Nine strictly correlated electrons in a Gaussian dot with a power-law core

In the continuous plane, nine electrons have a density ρ that is the sum of a part ∝ (1 + r²/4)⁻⁵, holding 1, and a part ∝ exp(−r²/4), holding 8. Pairs at distance d repel with w = 1/d. V is the least mean repulsion of any plan, a joint distribution of the 9 positions with density ρ.

Bounds on V are rounded outwards (lower ones down, upper ones up), and percentages come from the printed numbers unless stated otherwise.

A first bound uses only ∫r²ρ = 1·(4/3) + 8·4 = 100/3. As Σ_{i<j} d² = 9Σ|r_i|² − |Σr_i|², the mean d² of the 36 pairs is at most (1/4)·(100/3) ≈ 8.33, and since w is falling and convex in d², V is at least 36 times w at that d²: V ≥ 12.4.

Upper bounds. The mean number N(r) within r is 1, 2, … at r = 0.607, 0.903, 1.17, 1.43, 1.70, 2.00, 2.37, 2.89. Cut ρ into 1800 thin annuli of equal weight, deal them into 200 equally likely configurations, optimize each one's angles and rotate it at random. Placing electrons at N(r) = t, 1 + t, 2 + t, … for 0 < t < 1 gives V ≤ 16.6122, the zigzag t, 2 − t, 2 + t, 4 − t, 4 + t, … gives 16.5327, and annealing the deal gives 16.5151 (5 s).

Lower bounds. Suppose w ≥ g = u(r) + u(r′) + Σ_{l≤L} K_l(r, r′) cos lθ at all radii and mutual angles θ, where each kernel K_l is positive semidefinite. Summed over all pairs and self-pairs, its term is a sum of squared multipole moments, which average at least those of ρ (zero for l > 0). So V ≥ 8∫ρu + ½∬ρρK₀ − ½Σ∫ρK_l(r, r). A semidefinite program finds g in 18 radial splines, and interval arithmetic checks it everywhere, lowering it slightly where needed. Gaps to the best plan are relative to its repulsion:
L | unknowns | V ≥ | gap | time | g at r = r′ = 1.6
0 | 171 | 12.4570 | 25% | 5 s | 0.312
1 | 342 | 15.4088 | 6.7% | 9 s | 0.438 + 0.171 cos θ
2 | 513 | 16.2400 | 1.7% | 8 s | 0.508 + 0.270 cos θ + 0.074 cos 2θ
3 | 684 | 16.4723 | 0.26% | 10 s | 0.549 + 0.331 cos θ + 0.118 cos 2θ + 0.033 cos 3θ
4 | 855 | 16.5025 | 0.076% | 11 s | 0.566 + 0.356 cos θ + 0.138 cos 2θ + 0.047 cos 3θ + 0.010 cos 4θ
6 | 1197 | 16.5032 | 0.072% | 16 s | 0.566 + 0.357 cos θ + 0.138 cos 2θ + 0.047 cos 3θ + 0.010 cos 4θ
Terms of g under 0.0005 in size are left out.

So 16.5032 ≤ V ≤ 16.5151. What follows is uncertified. In the best plan, multipole fluctuations account for 3% of the unrounded gap (l = 0), 12% (l = 1), 7% (l = 2), 15% (l = 3) and 3% (l = 4). The rest is any other l, w − g on the plan's pairs, and discretization.

The bound's derivative approximates the Kantorovich potential v = δV/δρ; a trap −v would balance the repulsion. The last three columns are averages over the best plan, for an electron at r and for the count within r:
r | N(r) | ρ | v − v(3.8) | r² × outward force | distance to nearest neighbour | count's variance
0.26 | 0.20 | 0.92 | 3.72 | 0.04 | 1.2 | 0.16
0.46 | 0.60 | 0.85 | 3.58 | 0.19 | 1.1 | 0.24
0.75 | 1.46 | 0.72 | 3.27 | 0.69 | 1.2 | 0.27
0.99 | 2.32 | 0.60 | 2.95 | 1.37 | 1.2 | 0.46
1.2 | 3.13 | 0.51 | 2.64 | 2.17 | 1.2 | 0.15
1.4 | 3.90 | 0.43 | 2.35 | 2.94 | 1.3 | 0.47
1.7 | 5.00 | 0.33 | 1.91 | 4.08 | 1.4 | 0.13
1.9 | 5.68 | 0.27 | 1.64 | 4.73 | 1.5 | 0.22
2.2 | 6.57 | 0.20 | 1.27 | 5.55 | 1.7 | 0.29
2.6 | 7.50 | 0.12 | 0.853 | 6.37 | 1.9 | 0.26
3.2 | 8.38 | 0.050 | 0.364 | 7.11 | 2.3 | 0.23
3.8 | 8.78 | 0.017 | 0 | 7.51 | 2.8 | 0.17

How closely the rounded series for g follow w at r = r′ = 1.6 (rounded and not yet lowered, they can slightly exceed it):
θ | w | L = 1 | L = 2 | L = 4 | L = 6
15° | 2.394 | 0.603 | 0.833 | 1.068 | 1.069
30° | 1.207 | 0.586 | 0.779 | 0.938 | 0.939
45° | 0.817 | 0.559 | 0.699 | 0.774 | 0.775
60° | 0.625 | 0.524 | 0.606 | 0.623 | 0.624
75° | 0.513 | 0.482 | 0.514 | 0.510 | 0.511
90° | 0.442 | 0.438 | 0.434 | 0.438 | 0.438
105° | 0.394 | 0.394 | 0.374 | 0.393 | 0.392
120° | 0.361 | 0.353 | 0.336 | 0.361 | 0.361
150° | 0.324 | 0.290 | 0.311 | 0.322 | 0.321
180° | 0.312 | 0.267 | 0.312 | 0.311 | 0.310

Each program's dual is a relaxed pair distribution. In any plan 9 + 2⟨Σ_{i<j} cos lθ⟩ is a mean square, but these distributions need to keep it nonnegative only for l ≤ L:
l | L = 1 | L = 2 | L = 4 | L = 6 | plan
1 | 0.4 | 0.1 | 0.2 | 0.2 | 0.1
2 | −57 | 2.1 | 0.3 | 0.2 | 0.2
3 | 30 | −46 | 5 | 5 | 4
4 | 64 | 37 | 4 | 2.6 | 1.7
5 | −22 | 7 | 4 | 5 | 0.9
6 | −29 | 42 | 39 | 41 | 36

Some of the plan's configurations, as radii and angles from the outermost, with their repulsion before rounding:
3.3 at 0°, 2.9 at 164°, 2.4 at 83°, 1.8 at 263°, 1.3 at 322°, 1.2 at 204°, 1.1 at 37°, 1.0 at 126°, 0.19 at 274°: repulsion 16.4
4.2 at 0°, 2.5 at 152°, 2.1 at 79°, 1.9 at 256°, 1.5 at 318°, 1.2 at 199°, 1.1 at 25°, 0.81 at 116°, 0.32 at 284°: repulsion 16.3
3.0 at 0°, 2.8 at 139°, 2.1 at 249°, 1.9 at 69°, 1.5 at 309°, 1.4 at 190°, 0.88 at 18°, 0.84 at 118°, 0.42 at 252°: repulsion 16.6
3.9 at 0°, 2.3 at 132°, 2.1 at 241°, 1.8 at 65°, 1.7 at 305°, 1.3 at 185°, 1.0 at 7°, 0.64 at 107°, 0.50 at 261°: repulsion 16.5
2.8 at 0°, 2.7 at 126°, 2.3 at 243°, 1.7 at 63°, 1.6 at 303°, 1.6 at 183°, 0.77 at 7°, 0.75 at 119°, 0.57 at 243°: repulsion 16.8